Barta bounds for the 2pσ level of SN²²⁺ at R = 0.15

An electron in ℝ³ has H = −½Δ − 16/r_A − 7/r_B in atomic units, with A and B fixed 0.15 apart. With ξ = (r_A+r_B)/0.15 and η = (r_B−r_A)/0.15, 2pσ is f(ξ)g(η), where f has no node and g has one node. We enclose its energy E without any integral.

Bounds are rounded outwards (lower ones down, upper ones up). Gaps come from the printed bounds.

For E = −(800/9)p², 2r_Ar_B(H−E) acts on fg as the sum of
X = −(ξ²−1)∂² − 2ξ∂ + p²(ξ²−1) − 3.45ξ and Y = −(1−η²)∂² + 2η∂ + p²(1−η²) − 1.35η.
X's lowest eigenvalue α and Y's second β grow with p and cancel at 2pσ, so α + β ≥ 0 at some p proves E ≥ −(800/9)p². Barta's inequality, applied between the nodes, keeps them within the ranges of Xf/f and Yg/g for trial functions with the right numbers of nodes. These ratios have poles unless Xf and Yg vanish at the nodes.

From below, take p = 0.943, t = (ξ−1)/(ξ+1) in [0,1), and f = (ξ+1)^(0.83) e^(−0.943ξ)h(t). Then Xf/f has the term (1.886×1.83 − 3.45)ξ ≥ 0.00138, and the rest is −2.3954 − 0.6889t − [t(1−t)²h″ + (1 − 4.112t − 0.66t²)h′]/h. Put h = exp(∫v dt) with v = 0.156. That makes the rest
−2.5514 − 0.0718t + 0.1516t² − 0.0243t³,
whose turning and end values are −2.5514 at t = 0, −2.5602 at 0.25 and −2.4958 at 1. Adding the ξ term's 0.00138, α ≥ −2.559.
Put g = (η−0.331)exp(∫v dη) with v = ℓ + (η−0.331)(0.154 − 0.017η), where ℓ ≈ 0.3717 has the least degree that makes Yg vanish at 0.331. Then Yg/g = 0.8892 − 1.35η − 0.8892η² − (1−η²)(0.2625 + 0.0684η + 0.0146η² − 0.0054η³ + 0.0003η⁴) + 2η(0.3208 + 0.1596η − 0.017η²) − (−1.9381 − 0.7775η − 0.308η² + 0.034η³), the last bracket coming from differentiating the factor (η−0.331). That is
2.5648 + 0.0006η − 0.0141η² + 0.0058η³ + 0.0143η⁴ − 0.0054η⁵ + 0.0003η⁶,
whose turning and end values are 2.5644 at η = −1, 2.5599 at −0.73, 2.5648 at 0.02, 2.5628 at 0.63 and 2.5663 at 1. So β ≥ 2.559, α + β ≥ 0, and E ≥ −(800/9)(0.943)² ≥ −79.05. Here and below, coefficients are shown rounded, but each step and value uses the exact ones.

From above, take p = 0.937, and f = (ξ+1)^(0.84) e^(−0.937ξ)h(t). Then Xf/f has the term (1.874×1.84 − 3.45)ξ ≤ −0.00184, and the rest is −2.4142 − 0.7056t − [t(1−t)²h″ + (1 − 4.068t − 0.68t²)h′]/h. Put h = exp(∫v dt) with v = 0.149. That makes the rest
−2.5632 − 0.1217t + 0.1457t² − 0.0222t³,
whose turning and end values are −2.5632 at t = 0, −2.5905 at 0.47 and −2.5613 at 1. Adding the ξ term's −0.00184, α ≤ −2.563.
Put g = (η−0.33)exp(∫v dη) with v = ℓ + (η−0.33)(0.152 − 0.015η), where ℓ ≈ 0.3703 has the least degree that makes Yg vanish at 0.33. Then Yg/g = 0.8780 − 1.35η − 0.8780η² − (1−η²)(0.2595 + 0.0705η + 0.0150η² − 0.0047η³ + 0.0002η⁴) + 2η(0.3202 + 0.1570η − 0.015η²) − (−1.9404 − 0.7707η − 0.304η² + 0.03η³)
= 2.5589 − 0.0095η − 0.0156η² + 0.0152η³ + 0.0148η⁴ − 0.0047η⁵ + 0.0002η⁶,
whose turning and end values are 2.5573 at η = −1, 2.5563 at −0.86, 2.5602 at −0.25, 2.5524 at 0.63 and 2.5593 at 1. So β ≤ 2.561, α + β ≤ −0.002, and E ≤ −(800/9)(0.937)² ≤ −78.04.

At p = 0.943, α's floor −2.559 becomes −3.09 without the coefficient 0.156. At p = 0.943, β's floor 2.559 becomes 2.23 with the node 0.331 at 0.281, 2.37 with the node 0.331 at 0.381, 2.15 without the coefficient 0.154 and 2.519 without the coefficient −0.017. Without (ξ+1)^(0.83), Xf/f would fall like −1.564ξ and give no bound.

Tuning p, the nodes and the polynomials in the two exponents, of the listed degrees in t and η, gives these bounds on E. It starts from a fit to the finite-difference results below. The slack is how far the floors lie under α and β at the true p.
degrees | lower | upper | gap/(−E) | slack under α, β | time
0, 1 | −106 | −63 | 55% | 0.5, 0.4 | 30 ms
0, 2 | −92.1 | −72.8 | 24% | 0.5, 0.03 | 60 ms
1, 3 | −78.96 | −78.24 | 0.91% | 0.003, 0.001 | 80 ms
1, 4 | −78.93 | −78.29 | 0.81% | 0.003, 0.0004 | 80 ms
2, 5 | −78.830 | −78.815 | 0.019% | 0.0003, 4×10⁻⁶ | 80 ms
3, 7 | −78.81972 | −78.81927 | 0.00057% | 3×10⁻⁶, <10⁻⁶ | 0.1 s
4, 9 | −78.819631 | −78.819618 | 1.6×10⁻⁵% | <10⁻⁶, <10⁻⁶ | 0.1 s

Finite differences, uncertified, give E ≈ −78.8196 and α = −β ≈ −2.561, with g vanishing at η ≈ 0.331.